Ising model on the triangular lattice, with J₁, J₄ and J₅

The infinite triangular lattice consists of the integer points (x, y), with metric R² = x² + xy + y². Each site has a spin σ = ±1, and H = Σ J σᵢσⱼ, counting each pair once, with couplings labelled by symmetry class.

class | R² | example | pairs per site
1 | 1 | (0,0) to (1,0) | 3
4 | 7 | (0,0) to (2,1) | 6
5 | 9 | (0,0) to (3,0) | 3

Bound the ground-state energy per site, E₀, for (J₁, J₄, J₅) = (2, 1, 1), (3, −1, 1), (−2, 2, 1) and (3, −1, −1).

With spatial averages C = ⟨σᵢσⱼ⟩, the energy per site is E = 3J₁C₁ + 6J₄C₄ + 3J₅C₅. An inequality that holds in every state of a small cluster can be averaged over all the cluster's symmetry images. That makes it a linear constraint on these moments in any configuration, periodic or not. Below, a, b, c, … are the values on a cluster's sites, in order, and brackets give the classes of their pairs. Each step adds a constraint that the last optimum violates, and minimizes E again. The steps were picked from a wider search, with the final certificate known.

For (2, 1, 1), E = 6C₁ + 6C₄ + 3C₅. Term by term, E ≥ −15 at the moments (C₁, C₄, C₅) = (−1, −1, −1).
On the equilateral triangle a (3,0), b (0,1), c (1,3) [all pairs in class 4], ⟨(a+b+c)²⟩ = 3 + 6C₄ ≥ 1, as the sum is odd, so L₁ = 1 + 3C₄ ≥ 0. It was −2 at the last optimum; now linear programming gives E ≥ −11 at (−1, −1/3, −1).
On the equilateral triangle a (0,0), b (1,0), c (0,1) [all pairs in class 1], (a+b+c)² ≥ 1 gives L₂ = 1 + 3C₁ ≥ 0. It was −2; now E ≥ −7 at (−1/3, −1/3, −1).
On (0,0), (3,0), (0,3) [all pairs in class 5], (a+b+c)² ≥ 1 gives L₃ = 1 + 3C₅ ≥ 0. It was −2; now E ≥ −5 at (−1/3, −1/3, −1/3).
The certificate is E + 5 = 2L₁ + 2L₂ + L₃, in which no term is negative. From above, a search of periodic cells suggests σ = −1 only where y ≡ 0 mod 2 (2-site cell). Per cell 4 of 6, 8 of 12 and 4 of 6 pairs are antiparallel, which matches the optimum, so E₀ = −5.
Relative to the ordering energy (a uniformly random configuration’s energy minus this one’s), 5, the gap went 200%, 120%, 40%, 0, and dropping one constraint reopens it to 80% (L₁), 80% (L₂) or 40% (L₃). For general couplings the multipliers are 2J₄ on L₁, J₁ on L₂ and J₅ on L₃. Varying J₄ alone, the proof holds for J₄ ≥ 0. Below 0 the structure is beaten by σ = −1 only where x − y ≡ 0, 1 mod 4 (4-site cell), with moments (−1/3, 1/3, −1/3).

For (3, −1, 1), E = 9C₁ − 6C₄ + 3C₅. With L₁ to L₃, E ≥ −10 at (−1/3, 1, −1/3).
On (0,0), (2,1), (1,2) [bc in class 1; ab, ac in 4], (b+c−a)² ≥ 1 gives L₄ = 1 + C₁ − 2C₄ ≥ 0. It was −4/3; now E ≥ −6 at (−1/3, 1/3, −1/3).
The certificate is E + 6 = 2L₂ + L₃ + 3L₄. Take σ = −1 only where x − y ≡ 0, 1 mod 4 (4-site cell). Per cell 8 of 12, 8 of 24 and 8 of 12 pairs are antiparallel, which matches the optimum, so E₀ = −6.
Relative to the ordering energy, 6, the gap went 67%, 0, and dropping one constraint reopens it to 67% (L₂), 33% (L₃) or 67% (L₄). The simpler choice of σ = −1 only where y ≡ 0 mod 2 (2-site cell) has moments (−1/3, −1/3, −1/3), so the certificate's nonzero term is L₄ = 4/3, and it lies 3·(4/3) = 4 above the lower bound.

For (−2, 2, 1), E = −6C₁ + 12C₄ + 3C₅. With L₁ to L₄, E ≥ −11 at (1, −1/3, −1/3).
On the parallelogram a (1,1), b (0,1), c (0,0), d (−1,0) [ab, bc, cd in 1; da in 4], one of a = b, b = c, c = d, d ≠ a must fail. Their failure rates obey 3(1 − C₁)/2 + (1 + C₄)/2 ≥ 1, or L₅ = 2 − 3C₁ + C₄ ≥ 0. It was −4/3; now E ≥ −25/3 at (5/9, −1/3, −1/3).
The certificate is E + 25/3 = (10/3)L₁ + L₃ + 2L₅. Take σ = −1 only where y ≡ 0, 1, 2 mod 6 (6-site cell). Per cell 4 of 18, 24 of 36 and 12 of 18 pairs are antiparallel, which matches the optimum, so E₀ = −25/3.
Relative to the ordering energy, 25/3, the gap went 32%, 0, and dropping one constraint reopens it to 80% (L₁), 24% (L₃) or 32% (L₅). For general couplings the multipliers are (J₁ + 6J₄)/3 on L₁, J₅ on L₃ and −J₁ on L₅. Varying J₄ alone, the proof holds for J₄ ≥ 1/3.

For (3, −1, −1), E = 9C₁ − 6C₄ − 3C₅. With L₁ to L₅, E ≥ −8 at (−1/3, 1/3, 1).
On (0,0), (3,0), (0,1) [ac in 1; bc in 4; ab in 5], (a−b+c)² ≥ 1 gives L₆ = 1 + C₁ − C₄ − C₅ ≥ 0. It was −2/3; now E ≥ −6 at (−1/3, 1/3, 1/3).
On a (0,−1), b (−1,0), c (1,0), d (2,0), e (1,1), f (0,2) [ab, cd, ce, de, ef in 1; ac, cf in a further class 2, with R² = 3; bc, df in a further class 3, with R² = 4; ad, ae, be, bf in 4; af, bd in 5], ⟨(c+d+2e+f−a−b)²⟩ = 9 + 16C₁ − 12C₄ − 4C₅ ≥ 1, so L₇ = 2 + 4C₁ − 3C₄ − C₅ ≥ 0. It was −2/3; now E ≥ −5 at (−1/3, 0, 2/3).
On a (0,−1), b (−1,0), c (1,0), d (2,0), e (0,1), f (1,1), g (0,2), add these lines, whose means follow the arrows:
  2(ab + df + fg) + cd + ce + cf + ef + eg → 11C₁
  −2(ad + af + bf + bg) → −8C₄
  −2(ag + bd) → −4C₅
  cg + de − (ac + be) → 0, in class 2
  2dg − (ae + bc) → 0, in class 3
Over 2⁷ states the least sum is −5, so L₈ = 5 + 11C₁ − 8C₄ − 4C₅ ≥ 0. It was −4/3; now E ≥ −4 at (−1/3, 1/3, −1/3).
The certificate is E + 4 = (1/4)L₂ + (3/4)L₈. Take σ = +1 only where x − y ≡ 0 mod 3 (3-site √3×√3 cell). Per cell 6 of 9, 12 of 18 and 0 of 9 pairs are antiparallel, and the moments are (−1/3, −1/3, 1), so E₀ = −4.
Relative to the ordering energy, 4, the gap went 100%, 50%, 25%, 0, and dropping one constraint reopens it to 9.1% (L₂) or 25% (L₈). The simpler choice of σ = −1 only where y ≡ 0 mod 2 (2-site cell) has moments (−1/3, −1/3, −1/3), so the certificate's nonzero term is L₈ = 16/3, and it lies (3/4)·(16/3) = 4 above the lower bound.

The searches whose results were kept took 0.6 s.